Inner projections for two particles on a 4-sphere, with inverse-quartic repulsion

Two spin-½ fermions on the surface of a 4-sphere in ℝ⁵ have H = −½(∇₁² + ∇₂²) + V, with V = 20/r⁴ along the chord r, for unit radius. E is the lowest level of symmetry ¹Fᵉ, whose states are functions of r times (ζ₁z₂ − ζ₂z₁)(ζ₁² − ζ₂²), with ζ = x + iy.

Bounds are rounded outwards (lower ones down, upper ones up). Gaps come from the printed numbers.

Write the state as f(r) times the free state with orbital momenta 1 and 3. On f, H = 11 + K + V, and means ⟨…⟩ have the weight r⁷(4 − r²)³ on [0, 2]. Here Krᵏ = ¼k(k + 14) rᵏ − k(k + 6) rᵏ⁻², so Kr = −7/r + (15/4)r and Kr² = −16 + 8r². Its levels are 0, 8, 18, … ⟨Krᵏ⟩ = 0 and ⟨r⟩ = 1792/1287 give ⟨r⁻¹⟩ = 320/429, ⟨r²⟩ = 2, ⟨r³⟩ = 7168/2431, ⟨r⁴⟩ = 40/9, ⟨r⁵⟩ = 28672/4199, ⟨r⁶⟩ = 32/3, ⟨r⁷⟩ = 16384/969 and ⟨r⁸⟩ = 896/33.

Schwarz's inequality gives V ≥ |g⟩⟨g|/⟨g²/V⟩ for any g. Choosing g = (K − ε)f makes this weaker repulsion solvable: it lifts as many of K's levels above ε as the quadratic form G = ⟨fg⟩ + ⟨g²/V⟩ has negative directions. Try f = 1, with Kf = 0 and 1/V = r⁴/20:
⟨r⁴f²⟩ = ⟨r⁴⟩ = 40/9.
So G = (2/9)ε² − ε, negative from 0 to 4.500. Hence E − 11 ≥ 4.500.

At ε = 5.182, one level must be lifted:
f = 1 − 0.69r − 1.2r²
g = 4.83/r + 14.018 + 0.98808r − 3.3816r²
⟨fg⟩ ≈ ⟨4.83/r + 10.6853 − 14.48034r − 20.884975r² + 1.147608r³ + 4.05792r⁴⟩ ≈ −26.22505
⟨g²/V⟩ ≈ ⟨1.166445r² + 6.770694r³ + 10.302459r⁴ − 0.24822226r⁵ − 4.6915118r⁶ − 0.33412913r⁷ + 0.57176093r⁸⟩ ≈ 26.22248.
G ≈ −0.00257 < 0, so E − 11 ≥ 5.182. Bazley's projection on 1, 2, 4, 8 and 16 of K's eigenfunctions gives 4.500, 5.1802, 5.1865, 5.1886328 and 5.188641024.

Building f from the first n of 1, r, r², …, with Rayleigh–Ritz in the same, encloses E − 11. Gaps are relative to V's shift of this level, about 5.19.
n | lower | upper | gap | time
2 | 5.13 | 5.32 | 3.7% | 10 ms
3 | 5.182 | 5.195 | 0.25% | 10 ms
4 | 5.18833 | 5.18894 | 0.012% | 10 ms
6 | 5.188599 | 5.188682 | 0.0016% | 20 ms
8 | 5.1886404 | 5.1886445 | 7.9×10⁻⁵% | 30 ms
12 | 5.188641034 | 5.188641077 | 8.3×10⁻⁷% | 60 ms
So 16.188641034 ≤ E ≤ 16.188641077.